Two qubits with ZZ coupling, and one mode with anisotropic coupling

With Pauli matrices X, Y, Z and an untruncated oscillator a, in units of a's quantum,
H = 0.5(Z₁ + Z₂) − 0.25Z₁Z₂ + a†a + [(0.5X₁ + 0.25iY₁)a† + h.c.].
Bound the ground energy E from below, by sums of squares and by constraints on the ground state's moments.

Bounds are rounded outwards (lower ones down, upper ones up). Gaps and percentages come from the printed numbers, unless stated otherwise.

H is real and commutes with Z₂ and Z₁(−1)^(a†a). A Ritz state with up to 6 quanta gives E ≤ −1.46265949, which is S ≈ 0.213 below the uncoupled level at −1.250. Dropping the square A†A with A = 0.5X₁ + 0.25iY₁ + a leaves −0.3125 + 0.75Z₁ + 0.5Z₂ − 0.25Z₁Z₂, so E ≥ −1.8125, a gap of 1.6 S.

Any other squares A†A may be dropped too, if what remains acts on the qubits alone. Letting A combine a, a† and qubit operators of the same symmetry gives −1.4857, closing 93% of that gap. Further terms in A, the best pair first, with the runners-up in brackets:
Z₁a and Z₁a†: −1.46299, 99.9% closed (in their place, the pair with Z₁Z₂a would reach about −1.46299 and that with Z₂a −1.48568).

Pruned and rounded, such a certificate is H = R + Σ Qᵢⱼvᵢ†vⱼ, with Q positive semidefinite and given by its lower triangle:
v = (X₁, iY₁, a, a†, Z₁a, Z₁a†),
Q = [0.45; −0.41, 0.45; 0.13, 0, 0.46; 0.12, −0.12, 0, 0.04; 0.01, 0.13, 0.03, 0, 0.46; −0.12, 0.12, 0, −0.03, 0, 0.04].
Expanding reproduces H's terms with oscillators, here up to adjoints:
X₁a: 0.13 + 0.12 + 0.13 + 0.12 = 0.5
iY₁a: −0.01 − 0.12 − 0.12 = −0.25
a†a: 0.46 + 0.04 + 0.46 + 0.04 = 1
Z₁a†a: 2·0.03 − 2·0.03 = 0
What remains is R = −0.98 − 0.26Z₁ + 0.5Z₂ − 0.25Z₁Z₂, whose lowest eigenvalue gives E ≥ −1.49. This short version closes 92% of the first gap.

Allowing every A that is linear in the oscillator is the same as minimizing ⟨H⟩ over moments of degree 2 with all ⟨A†A⟩ ≥ 0, and gives −1.46299. An eigenstate also has ⟨[H, O]⟩ = 0, which that optimum violates. Of the most violated cases, these four gain most, with shares from unrounded bounds:
[H, X₁a] = −0.5 + 0.25Z₁ − X₁a + iY₁a − 0.5iY₁Z₂a − 0.5(Z₁a² − Z₁a†a) has the mean 0.0057. Imposed alone, it closes 3.7% of what is left.
[H, X₁Z₂a] = −0.5Z₂ + 0.25Z₁Z₂ − 0.5iY₁a − X₁Z₂a + iY₁Z₂a − 0.5(Z₁Z₂a² − Z₁Z₂a†a) has the mean −0.0057. Imposed alone, it closes 3.7% of what is left.
[H, iY₁Z₂a] = 0.25Z₂ − 0.5Z₁Z₂ − 0.5X₁a + X₁Z₂a − iY₁Z₂a − Z₁Z₂a² − Z₁Z₂a†a has the mean −0.0057. Imposed alone, it closes 2.3% of what is left.
[H, iY₁a] = 0.25 − 0.5Z₁ + X₁a − iY₁a − 0.5X₁Z₂a − Z₁a² − Z₁a†a has the mean 0.0057. Imposed alone, it closes 2.3% of what is left.
A ground state has ⟨O†[H, O]⟩ ≥ 0 as well, since O cannot lower its energy. One case limits the fourth moment:
O = a²: ⟨X₁a†²a + 0.5iY₁a†²a + 2a†²a²⟩ ≤ 0.

In the table O runs over the products whose commutator fits the degree, and ⟨Oᵢ†[H, Oⱼ]⟩ is a positive matrix.
constraints | moments | lower bound | gap/S | time
degree 2: squares | 15 | −1.46299 | 0.0016 | 8 ms
and [H, O] | 15 | −1.46286 | 9.4e-4 | 9 ms
and O†[H, O] | 15 | −1.46286 | 9.4e-4 | 20 ms
degree 4: squares alone | 35 | −1.46299 | 0.0016 | 20 ms
and O†[H, O] for O = a² | 35 | −1.46265990 | 1.9e-6 | 20 ms
and [H, O] | 35 | −1.46265975 | 1.2e-6 | 20 ms
and O†[H, O] | 35 | −1.46265950* | 4.7e-8 | 40 ms
*Proved, but the solver was too inaccurate to tell whether these constraints give more.
Squares of degree 4 alone gain nothing, as their quartic terms cannot cancel. The solver's residuals are bounded with the ground state's ‖aᵏψ‖ ≤ 0.75ᵏ, which follows from taking those powers for O. Maximizing ⟨H⟩ under the last row's constraints gives E ≤ −1.4626594 with no trial state.

With ⟨H⟩ held below the Ritz bound, the sixth row encloses these moments of the equal mixture of ground states:
moment | first row's optimum (uncertified) | proved
⟨Z₁⟩ | −0.851 | [−0.8512, −0.8511]
⟨Z₂⟩ | −1.000 | [−1.0000, −0.9999]
⟨Z₁Z₂⟩ | 0.851 | [0.8511, 0.8512]
⟨X₁a⟩ | −0.285 | [−0.2832, −0.2831]
⟨iY₁a⟩ | 0.242 | [0.2428, 0.2429]
⟨a²⟩ | 0.082 | [0.0808, 0.0809]
⟨a†a⟩ | 0.081 | [0.0802, 0.0803]